A renormalized lower bound for the XXZ chain in a transverse field

Each site n ∈ ℤ has a spin ½, with Pauli matrices Xₙ, Yₙ, Zₙ, and

H = Σₙ [YₙYₙ₊₁ + ZₙZₙ₊₁ + 0.5 XₙXₙ₊₁ − 0.5 Zₙ].

Bound the ground-state energy per site, e, by consistent marginals that a matrix-product tensor compresses.

Bounds are rounded outwards (lower ones down, upper ones up). Gaps come from the printed numbers.

Turning every second spin by π about z makes the summand −YₙYₙ₊₁ + ZₙZₙ₊₁ − 0.5 (XₙXₙ₊₁ + Zₙ), and all below is in that frame. Take the matrix-product state with A(↑) = [[6, 4], [−4, 1]] and A(↓) = [[−5, 4], [−4, 0]]. On the entries 11, 12, 22 of a symmetric M, its transfer map M → ΣAMAᵀ is [[61, 8, 32], [−4, −26, 4], [32, −8, 1]], with leading eigenvalue 74.78. Contracting with the left and right fixed points [[0.696, 0.016], [0.016, 0.304]] and [[0.696, −0.016], [−0.016, 0.304]] (shown rounded) gives ⟨YₙYₙ₊₁⟩ = 0.6324, ⟨ZₙZₙ₊₁⟩ = −0.5281, ⟨XₙXₙ₊₁⟩ = 0.4764 and ⟨Zₙ⟩ = 0.0832, so e ≤ −1.4403. Bond dimension χ = 48 gives e ≤ −1.5139. The best product state found has −1.0313, which puts the correlation energy at about 0.4826. Gaps to −1.5139, in brackets below, are fractions of that.

Minimizing the energy over density matrices of a window whose left and right marginals agree gives e ≥ −2.50001 on 2 sites (204%), −1.704 on 3 (39%), −1.687 on 4 (36%), −1.582 on 5 (14%), −1.580 on 6 (14%), −1.548 on 7 (7.1%) and −1.545 on 8 (6.4%), the last in 19 s.

Beyond six sites, keep only ω = (1⊗W⊗1)ρ(1⊗W⊗1)ᵀ, of side 4χ², where W sends the inner spins to the product of their matrices: ↑↑ → [[20, 28], [−28, −15]], ↑↓ → [[−46, 24], [16, −16]], ↓↑ → [[−46, −16], [−24, −16]], ↓↓ → [[9, −20], [20, −16]], and so on. If R and L multiply in one more spin's matrix on the right and on the left, the next length's ω′ ⪰ 0 has tr_right ω′ = (1⊗R)ω(1⊗R)ᵀ and tr_left ω′ = (L⊗1)ω(L⊗1)ᵀ. The state is also averaged over the rotation by π about z, which the six-site ρ must respect. The true state meets all these conditions whatever the tensor, so each entry below is a lower bound on e. A column ends when it stalls, closes the gap or reaches a preset length.

sites | side of ρ | the tensor above | a χ = 3 tensor with energy −1.469 | a χ = 4 tensor with energy −1.5056
8 | 256 | −1.548 (7.1%), 0.1 s | −1.546 (6.7%), 0.4 s | −1.546 (6.7%), 3 s
12 | 4096 | −1.541 (5.6%), 0.2 s | −1.530 (3.3%), 1 s | −1.529 (3.1%), 11 s
16 | 65536 | −1.540 (5.4%), 0.3 s | −1.526 (2.5%), 2 s | −1.5232 (1.9%), 18 s
24 | 2²⁴ | −1.540 (5.4%), 0.5 s | −1.5231 (1.9%), 3 s | −1.5188 (1.0%), 45 s
32 | 2³² | not run | −1.5229 (1.9%), 5 s | not run

Compression leaves a gap of 0.0049 at best in this table, 6.3 times smaller than the 0.0311 of eight full sites. A random χ = 2 tensor gives −1.545 (6.4%) on 12 sites. Altogether −1.5188 ≤ e ≤ −1.5139. The lower bound comes from the table's entry for 24 sites and χ = 4, and the upper from the state with χ = 48, by separate certificates that are not printed.

uncertified mean, in the turned frame | optimum on 24 sites, χ = 4 | a trial state of large χ
YₙYₙ₊₁ | 0.6363 | 0.6359
ZₙZₙ₊₁ | −0.6025 | −0.5986
XₙXₙ₊₁ | 0.5040 | 0.5005
Zₙ | 0.0558 | 0.0583